Testing the largest local energy for a quadratic-plus-quartic potential in four dimensions

(a) A particle in four dimensions has H = −∇² + V with V = r⁴/4 − r² (ħ²/2m = 1). E₀ is its lowest energy. The ground state has no node, so work among radial states. Here ∇²ψ = ψ″ + 3ψ′/r, with weight r³. Let φ > 0 have −φ′/φ = W, where W = −r²/2. Prove or refute the claim E₀ ≤ sup Hφ/φ.
(b) A particle in four dimensions has H = −∇² + V with V = r⁴/4 − r² (ħ²/2m = 1). E₀ is its lowest energy with angular momentum ℓ = 2. Writing ψ = r²Yf(r), with Y a spherical harmonic, makes f a radial function in 8 dimensions, with ∇²f = f″ + 7f′/r and weight r⁷. Let φ > 0 stand for f and have −φ′/φ = W, where W = r/2 − r². Prove or refute the claim E₀ ≤ sup Hφ/φ.
(c) A particle in four dimensions has H = −∇² + V with V = r⁴/4 − r² (ħ²/2m = 1). E₀ is its lowest energy with angular momentum ℓ = 3. Writing ψ = r³Yf(r), with Y a spherical harmonic, makes f a radial function in 10 dimensions, with ∇²f = f″ + 9f′/r and weight r⁹. Let φ > 0 stand for f and have −φ′/φ = W, where W = r/2 − r². Prove or refute the claim E₀ ≤ sup Hφ/φ.

Bounds are rounded outwards (lower ones down, upper ones up). Gaps and percentages come from the rounded numbers as printed.

(a) The local energy is U = Hφ/φ = V + div W − W², where div W = W′ + 3W/r. Here
  div W = −5r/2 and W² = r⁴/4
  U = −r² − 5r/2
  −U = r² + 5r/2 ≥ 0
so sup U ≤ 0. That would bound E₀ if φ were a trial state, but it is not normalizable.

The other half of Barta's inequality, E₀ ≥ inf U, holds for any other W too, and needs no decay. With W = ar, U = r⁴/4 − (a² + 1)r² + 4a, and inf U is largest near a = 0.682. For W = r/2,
  div W = 2 and W² = r²/4
  U = r⁴/4 − 5r²/4 + 2
  U − 2/5 = r⁴/4 − 5r²/4 + 8/5 = (1/4)(r² − 5/2)² + 3/80 ≥ 0
so E₀ ≥ 2/5 = 0.4. That exceeds 0, so the claim is false.

Upper bound. Take ψ = (1 + r²)χ with χ = e^(−2r²/3), so that ψ′/χ = 2r/3 − 4r³/3. Averaging over the normalized χ², ⟨rⁿ⁺²⟩/⟨rⁿ⟩ = 3(n + 4)/8, so ⟨r²⟩ = 3/2, ⟨r⁴⟩ = 27/8, ⟨r⁶⟩ = 81/8 and ⟨r⁸⟩ = 1215/32. Then
  norm = ⟨r⁴ + 2r² + 1⟩ = 27/8 + 3 + 1 = 59/8
  kinetic = ⟨16r⁶/9 − 16r⁴/9 + 4r²/9⟩ = 18 − 6 + 2/3 = 38/3
  potential = ⟨r⁸/4 − r⁶/2 − 7r⁴/4 − r²⟩ = 1215/128 − 81/16 − 189/32 − 3/2 = −381/128
and E₀ ≤ (38/3 − 381/128)/(59/8) = 3721/2832 < 1.314.

So 0.400 ≤ E₀ ≤ 1.314, a gap of 40% of the zero-point energy (2.30). Numerically (uncertified) E₀ ≈ 1.2967. On the same scale the lower bound misses it by 39%, and the upper by 0.75%.

(b) The local energy is U = Hφ/φ = V + div W − W², where div W = W′ + 7W/r. Here
  div W = 4 − 9r and W² = r⁴ − r³ + r²/4
  U = −3r⁴/4 + r³ − 5r²/4 − 9r + 4
  4 − U = 3r⁴/4 − r³ + 5r²/4 + 9r = (3/4)r²(r − 2/3)² + 11r²/12 + 9r ≥ 0
so sup U ≤ 4. That would bound E₀ if φ were a trial state, but it is not normalizable.

With W = br² + a, U = (1/4 − b²)r⁴ − (2ab + 1)r² + 9br − a² + 7a/r, and inf U is largest near a = 0.282 and b = 0.454. For W = 9r²/20 + 29/100,
  div W = 81r/20 + 203/(100r) and W² = 81r⁴/400 + 261r²/1000 + 841/10000
  U = 19r⁴/400 − 1261r²/1000 + 81r/20 − 841/10000 + 203/(100r)
  r(U − 11821/2500) = 19r⁵/400 − 1261r³/1000 + 81r²/20 − 77r/16 + 203/100 = (r − 2)²[(19/400)r(r − 1)² + (57/200)(r − 4/3)² + 27r/1600 + 1/1200] + 37r³/8000 ≥ 0
so E₀ ≥ 11821/2500 > 4.728. That exceeds 4, so the claim is false.

Upper bound. Take f = χ = r^(3/2) e^(−3r²/4), so that f′/χ = 3/(2r) − 3r/2. Averaging over the normalized χ², ⟨rⁿ⁺²⟩/⟨rⁿ⟩ = (n + 11)/3, so ⟨1/r²⟩ = 1/3, ⟨r²⟩ = 11/3 and ⟨r⁴⟩ = 143/9. Then
  kinetic = ⟨9r²/4 − 9/2 + 9/(4r²)⟩ = 33/4 − 9/2 + 3/4 = 9/2
  potential = ⟨r⁴/4 − r²⟩ = 143/36 − 11/3 = 11/36
and E₀ ≤ 9/2 + 11/36 = 173/36 < 4.806.

So 4.728 ≤ E₀ ≤ 4.806, a gap of 1.4% of the height above the bottom of the well (5.77). Numerically (uncertified) E₀ ≈ 4.7697. On the same scale the lower bound misses it by 0.72%, and the upper by 0.63%.

(c) The local energy is U = Hφ/φ = V + div W − W², where div W = W′ + 9W/r. Here
  div W = 5 − 11r and W² = r⁴ − r³ + r²/4
  U = −3r⁴/4 + r³ − 5r²/4 − 11r + 5
  5 − U = 3r⁴/4 − r³ + 5r²/4 + 11r = (3/4)r²(r − 2/3)² + 11r²/12 + 11r ≥ 0
so sup U ≤ 5. That would bound E₀ if φ were a trial state, but it is not normalizable.

With W = ar, U = r⁴/4 − (a² + 1)r² + 10a, and inf U is largest near a = 1.12. For W = r,
  div W = 10 and W² = r²
  U = r⁴/4 − 2r² + 10
  U − 6 = r⁴/4 − 2r² + 4 = (1/4)(r² − 4)² ≥ 0
so E₀ ≥ 6. That exceeds 5, so the claim is false.

Upper bound. Take f = χ = r^(3/2) e^(−3r²/4), so that f′/χ = 3/(2r) − 3r/2. Averaging over the normalized χ², ⟨rⁿ⁺²⟩/⟨rⁿ⟩ = (n + 13)/3, so ⟨1/r²⟩ = 3/11, ⟨r²⟩ = 13/3 and ⟨r⁴⟩ = 65/3. Then
  kinetic = ⟨9r²/4 − 9/2 + 9/(4r²)⟩ = 39/4 − 9/2 + 27/44 = 129/22
  potential = ⟨r⁴/4 − r²⟩ = 65/12 − 13/3 = 13/12
and E₀ ≤ 129/22 + 13/12 = 917/132 < 6.947.

So 6.000 ≤ E₀ ≤ 6.947, a gap of 12% of the height above the bottom of the well (7.92). Numerically (uncertified) E₀ ≈ 6.9152. On the same scale the lower bound misses it by 12%, and the upper by 0.40%.